Bounds on the spin states of a dimer of σ-bonded four-orbital ions with six electrons

The cluster has eight orbitals and six electrons, with model parameters in eV:
- ions A and B: orbitals σ, a, b and c at ε = 0; U = 2.5, J = 0.5
Each atom has Σ εᵢnᵢ + U Σ nᵢ↑nᵢ↓, plus Kanamori's (U − 5J/2)nᵢnⱼ − 2J Sᵢ·Sⱼ + J(c†ᵢ↑c†ᵢ↓cⱼ↓cⱼ↑ + h.c.) for each pair of its orbitals. The hopping −t Σσ (c†ᵢσ cⱼσ + h.c.) has t = 1 for A(σ)–B(σ).

E(S) is this finite model's lowest energy with total spin S, measured from 6 eV, the rounded minimum without hopping. Which spin is lowest, and how much of the Hilbert space does a proof need?

Bounds are rounded outwards (lower ones down, upper ones up, after a tiny safety margin that can shift even round values). Differences and percentages come from the printed numbers, and those marked ≤ are rounded up.

Write n(s) for an atom with n electrons and spin s. The atomic multiplets used below are
- A and B: 2(1) at 1; 2(0) at 2; 3(3/2) at 3; 3(1/2) at 4.5; 4(2) at 6; 4(1) at 8 and 9; 4(0) at 9 and 10

Sort the states of spin S into classes by the multiplet on each atom, merging classes that differ by a symmetry of the bond pattern. If a state's parts have lengths xₖ, then ⟨H⟩ ≥ Σ fₖxₖ² − 2Σ τₖₗxₖxₗ, where fₖ is class k's atomic energy and τₖₗ, for l < k, is the norm of the hopping between two classes. So this comparison matrix's lowest eigenvalue bounds E(S) from below. H also conserves the parity of the electron count in each of {A(σ), B(σ)}, A(a), A(b), A(c), B(a), B(b) and B(c), so each parity sector can have its own matrix, and E(S) is at least the least of their bounds. Numerically a lowest state lies in (even, odd, odd, even, odd, odd, even) for S = 0 and (odd, odd, odd, odd, odd, even, odd) for S = 3. There the matrix has six classes for S = 0 and two classes for S = 3.

class | A B | f | τ to earlier rows, S = 0 | τ to earlier rows, S = 3 | x² at the bound, S = 0 | true weight
1 | 3(3/2) 3(3/2) | 0 | – | – | 0.816 | 0.829
2 | 4(2) 2(1) | 1 | no such state | 1.00 to 1 | – | –
3 | 3(1/2) 3(1/2) | 3 | – | no such state | 0.022 | 0.015
4 | 4(1) 2(1) | 3 | 1.15 to 1, 0.816 to 3 | no such state | 0.098 | 0.096
5 | 4(1) 2(1) | 4 | 1.15 to 1, 0.816 to 3 | no such state | 0.061 | 0.060
6 | 4(0) 2(0) | 5 | 1.41 to 3 | no such state | 0.002 | <10⁻⁵
7 | 4(0) 2(0) | 6 | 1.41 to 3 | no such state | 0.001 | <10⁻⁵

With their entries unrounded, the matrices' lowest eigenvalues are at least −0.7164 and −0.6181. Next, keep all states below a cut in f. Alone they give an upper bound. Keeping their coupling to the rest, whose own block is replaced by floors from its comparison matrix, gives a lower bound. For S = 0 the cuts keep 16, 16 and 760 of 1176 states. The last row is a verified diagonalization, and the others took 20 s in all.

method | E(0) | E(1) | E(2) | E(3)
classes by charge alone | ≥ −1.044 | ≥ −1.654 | ≥ −1.653 | ≥ −0.619
classes by multiplet | ≥ −0.909 | ≥ −1.338 | ≥ −1.158 | ≥ −0.619
classes by multiplet and parity | ≥ −0.717 | ≥ −0.693 | ≥ −0.648 | ≥ −0.619
cut at 1 eV | [−0.717, 0.001] | [−0.693, 0.001] | [−0.648, 0.001] | [−0.619, 0.001]
cut at 3 eV | [−0.717, 0.001] | [−0.693, −0.224] | [−0.510, −0.427] | [−0.619, −0.618]
cut at 6 eV | [−0.705, −0.704] | [−0.648, −0.647] | [−0.510, −0.509] | [−0.619, −0.618]
all states | [−0.7046, −0.7045] | [−0.6479, −0.6478] | [−0.5091, −0.5090] | [−0.6181, −0.6180]

For S = 0 the multiplet bound in the sector shown misses the last row's upper end by 0.0119 eV, or 1.7% of |E(0)|, which measures the gain from hopping. Making the true state's couplings between classes all negative changes nothing, so the slack comes from its parts not attaining the norms and floors. The ground state is a singlet, and the triplet is 56.6 to 56.8 meV higher. Given its upper bound, the rows down to classes by multiplet and parity already exclude the other spins shown.

With every hopping scaled, the bound by multiplet and parity and a numerical eigenvector give these brackets.

factor | E(0) | E(1) | E(2) | E(3) | width/|E(0)|
0.25 | [−0.04831, −0.04830] | [−0.04069, −0.04066] | [−0.0417, −0.0405] | [−0.05902, −0.05901] | ≤0.03%
0.5 | [−0.18986, −0.18954] | [−0.1650, −0.1637] | [−0.167, −0.151] | [−0.20711, −0.20710] | 0.17%
1.5 | [−1.497, −1.428] | [−1.586, −1.366] | [−1.347, −1.219] | [−1.08114, −1.08113] | 4.8%
2 | [−2.451, −2.265] | [−2.688, −2.208] | [−2.142, −2.082] | [−1.56156, −1.56155] | 8.2%